Two coupled potential curves

(a) A particle on the line with two internal states has H = −d²/dx² + [[V₁, C], [C, V₂]] (ħ²/2m = 1), with V₁ = 4x², V₂ = x² − 6x + 4 and C = 2. Enclose its lowest energy E₀.
(b) As in (a), with C = 3.
(c) As in (a), with C = 5.

Bounds are rounded outwards (lower ones down, upper ones up). Gaps and percentages come from the rounded numbers as printed.

(a) Each channel obeys −d²/dx² ≥ W′ − W² with a W of its own. So with Uᵢ = Vᵢ + Wᵢ′ − Wᵢ², H ≥ E if U₁ > E and (U₁ − E)(U₂ − E) ≥ C² everywhere.

The uncoupled oscillators' W₁ = 2x and W₂ = x − 3 give the constants 2 and −4, so E₀ ≥ −1 − √(3² + 4) = −1 − √13 > −4.606.

Take W₁ = W₂ = 3x/4 − 2, and E = −23/5. Then
  U₁ − E = 55x²/16 + 3x + 27/20 = (5/3)(x + 9/10)² + 85x²/48
  U₂ − E = 7x²/16 − 3x + 107/20
  (U₁ − E)(U₂ − E) − C² = 385x⁴/256 − 9x³ + 1597x²/160 + 12x + 1289/400 = (385/256)(x² − 1152x/385 − 4/3)² + 4867x²/9240 + 247/450
so E₀ ≥ −23/5 = −4.6.

Upper bound. Put exp(−a(x − bᵢ)²/2) in channel i, with overlap exp(−a(b₁ − b₂)²/4). For a = 1, b₁ = 2 and b₂ = 3, the channels' energies are 1/2 + 2 + 16 = 37/2 and 1/2 + 1/2 − 5 = −4, and their coupling is 2e^(−1/4). So E₀ ≤ 29/4 − √((45/4)² + 4e^(−1/2)) < −4.107.

So −4.600 ≤ E₀ ≤ −4.107, a gap of 50% of the height above the lower adiabatic curve's minimum (0.983). Numerically (uncertified) E₀ ≈ −4.1153. On the same scale the lower bounds −4.606 and −4.600 miss it by 50% and 49%, and the upper by 0.84%.

(b) The uncoupled oscillators' W₁ = 2x and W₂ = x − 3 give the constants 2 and −4, so E₀ ≥ −1 − √(3² + 9) = −1 − 3√2 > −5.243.

Take W₁ = W₂ = 2x/3 − 11/6, and E = −14/3. Then
  U₁ − E = 32x²/9 + 22x/9 + 71/36 = (32/9)(x + 11/32)² + 149/96
  U₂ − E = 5x²/9 − 32x/9 + 215/36
  (U₁ − E)(U₂ − E) − C² = 160x⁴/81 − 914x³/81 + 491x²/36 + 1229x/162 + 3601/1296 = (160/81)(x² − 457x/160 − 13/20)² + (397/4320)(x + 544/397)² + 101269/57168
so E₀ ≥ −14/3 > −4.667.

For a = 1, b₁ = 5/2 and b₂ = 3, the channels' energies are 1/2 + 2 + 25 = 55/2 and 1/2 + 1/2 − 5 = −4, and their coupling is 3e^(−1/16). So E₀ ≤ 47/4 − √((63/4)² + 9e^(−1/8)) < −4.250.

So −4.667 ≤ E₀ ≤ −4.250, a gap of 43% of the height above the lower adiabatic curve's minimum (0.960). Numerically (uncertified) E₀ ≈ −4.2631. On the same scale the lower bounds −5.243 and −4.667 miss it by 102% and 42%, and the upper by 1.4%.

(c) The uncoupled oscillators' W₁ = 2x and W₂ = x − 3 give the constants 2 and −4, so E₀ ≥ −1 − √(3² + 25) = −1 − √34 > −6.831.

Take W₁ = W₂ = x/2 − 3/2, and E = −21/4. Then
  U₁ − E = 15x²/4 + 3x/2 + 7/2 = (15/4)(x + 1/5)² + 67/20
  U₂ − E = 3x²/4 − 9x/2 + 15/2
  (U₁ − E)(U₂ − E) − C² = 45x⁴/16 − 63x³/4 + 24x² − 9x/2 + 5/4 = (45/16)(x² − 14x/5 + 3/10)² + (21/80)(x + 3/7)² + 425/448
so E₀ ≥ −21/4 = −5.25.

Take W₁ = x/2 − 1/2 and W₂ = 3x/4 − 2, and E = −99/20. Then
  U₁ − E = 15x²/4 + x/2 + 26/5 = (15/4)(x + 1/15)² + 311/60
  U₂ − E = 7x²/16 − 3x + 57/10
  (U₁ − E)(U₂ − E) − C² = 105x⁴/64 − 353x³/32 + 443x²/20 − 51x/4 + 116/25 = (105/64)(x² − 353x/105 + 1)² + (2189/6720)(x − 525/199)² + 116563/159200
so E₀ ≥ −99/20 = −4.95.

For a = 4/5, b₁ = 9/5 and b₂ = 13/5, the channels' energies are 2/5 + 5/2 + 324/25 = 793/50 and 2/5 + 5/8 − 121/25 = −763/200, and their coupling is 5e^(−16/125). So E₀ ≤ 2409/400 − √((787/80)² + 25e^(−32/125)) < −4.753.

So −4.950 ≤ E₀ ≤ −4.753, a gap of 23% of the height above the lower adiabatic curve's minimum (0.865). Numerically (uncertified) E₀ ≈ −4.7704. On the same scale the lower bounds −6.831, −5.250 and −4.950 miss it by 238%, 55% and 21%, and the upper by 2.0%.